Closed-form bounds for a 16-site piece of the square lattice in the Hubbard model

The sites, with one orbital each, lie on a square grid:

                 1   2   3
 4   5   6   7   8   9  10  11
12  13              14  15  16

The 20 nearest-neighbour bonds are 1–2–3, 4–5–…–11, 12–13, 14–15–16, 1–8, 2–9, 3–10, 4–12, 5–13, 9–14, 10–15 and 11–16. The Hamiltonian is H = −t Σ hᵢⱼ + U Σ nᵢ↑nᵢ↓, where hᵢⱼ = Σσ (c†ᵢσ cⱼσ + h.c.) hops along a bond. Here t = 1 and U = 3, so energies are in units of t.

We bracket E₀, the lowest energy of this finite lattice model with 16 electrons, from the bond graph and its spectrum. Working figures are rounded, while bounds come from interval arithmetic.

Bounds are rounded outwards (lower ones down, upper ones up), and working figures to the nearest. Gaps and percentages come from the printed bounds, and a percentage after “at least” is rounded down.

The graph is bipartite, with the eight sites 1, 3, 5, 7, 9, 11, 12 and 15 on one sublattice and eight on the other, so by Lieb's theorem the ground state has spin 0. Its adjacency matrix A has two zero eigenvalues, and the others are ±x, where y = x² solves y⁷ − 20y⁶ + 146y⁵ − 492y⁴ + 795y³ − 594y² + 180y − 14 = 0. So x = 2.85985, 2.19594, 1.92237, 1.32448, 0.95703, 0.71972 and 0.33973. Dropping the repulsion gives E₀ ≥ −2Σx ≥ −20.639.

Langer and Mattis's bound splits H − 12 by spin, into two copies of Tσ + 0.75Σsᵢ(nᵢσ − ½), where Tσ is one spin's hopping and sᵢ = 2nᵢ,−σ − 1 = ±1 is conserved. With s the diagonal matrix of those signs, each is at least −½tr√(A² + 0.5625 − 0.75(As + sA)). Changing sign on one sublattice reverses only the last term, so by concavity it can be dropped:
E₀ ≥ 12 − tr√(A² + 0.5625) ≈ 12 − 2(2.9566 + 2.3205 + 2.0635 + 1.5221 + 1.2159 + 1.0395 + 0.8234) − 2×0.75 = −13.3830, and the certified bound is E₀ ≥ −13.383.

Counting closed walks avoids the eigenvalues. From tr A² = 40, Jensen's inequality gives E₀ ≥ 12 − 16√(5/2 + 0.5625) ≥ −16.000. The graph has 20 bonds, 34 two-bond paths, 58 three-bond paths, 12 three-armed stars, five 4-cycles, 18 tailed 4-cycles and three 6-cycles, so tr A⁴ = 2×20 + 4×34 + 8×5 = 216 and tr A⁶ = 2×20 + 12×34 + 6×58 + 12×12 + 48×5 + 12×18 + 12×3 = 1432. The Gauss rule with these moments of y = x² has nodes at the roots of 29y² − 223y + 166, 0.835 and 6.855, with weights 11.575 and 4.425. It can only overestimate √(y + 0.5625), whose fourth derivative is negative, so E₀ ≥ −13.736, which recovers 87% of the 2.617 that Jensen lost.

For upper bounds, let the two spins fill the negative levels of −A with opposite staggered potentials ±Δ. At Δ = 1, with ω = √(x² + Δ²), each eigenvalue ±x contributes −x²/ω to the hopping energy and Δ/ω to the total staggered moment.

x | eigenvalues | ω | x²/ω | Δ/ω
2.85985 | 2 | 3.0296 | 2.6996 | 0.3301
2.19594 | 2 | 2.4129 | 1.9985 | 0.4144
1.92237 | 2 | 2.1669 | 1.7054 | 0.4615
1.32448 | 2 | 1.6596 | 1.0570 | 0.6026
0.95703 | 2 | 1.3842 | 0.6617 | 0.7224
0.71972 | 2 | 1.2321 | 0.4204 | 0.8116
0.33973 | 2 | 1.0561 | 0.1093 | 0.9469
0.00000 | 2 | 1.0000 | 0.0000 | 1.0000

The hopping energy is −17.3038, and the moment per site is m = 0.66119. Each site's double occupancy is (1 − mᵢ²)/4, and uneven moments only lower the total, so this spin-density wave's repulsion is at most 12(1 − m²) ≈ 6.7539, and E₀ ≤ −10.549. A self-consistent unrestricted determinant reaches −10.581, with |n↑ − n↓| = 0.75 (4, 13), 0.71 (12), 0.70 (1, 11), 0.69 (16), 0.68 (3), 0.67 (14), 0.63 (7, 15), 0.62 (6), 0.61 (2), 0.60 (5), 0.58 (9) and 0.57 (8, 10) on the sites in brackets.

A product of singlets puts the two-electron ground state on 1–8, 2–3, 4–12, 5–13, 6–7, 9–14, 10–15 and 11–16 (1.5 − √6.25 = −1.0000 each). The other 12 bonds average to zero, so E₀ ≤ −8.000.

With the unrestricted determinant, −13.383 ≤ E₀ ≤ −10.581, a gap of 26% of that state's binding energy from separate sites. A matrix-product state of bond dimension 200 reaches −11.806, so at least 43% of that gap is on the upper side. The ground state is also a trial state at any other U′, with energy E₀ + (U′ − 3)D, where D = Σ⟨nᵢ↑nᵢ↓⟩. Langer and Mattis's bound is −19.004 at U′ = 0.5 and −8.365 at U′ = 7.5, so (−8.365 + 11.806)/4.5 ≤ D ≤ (−11.806 + 19.004)/2.5. The mean double occupancy D/16 therefore lies between 0.047 and 0.180.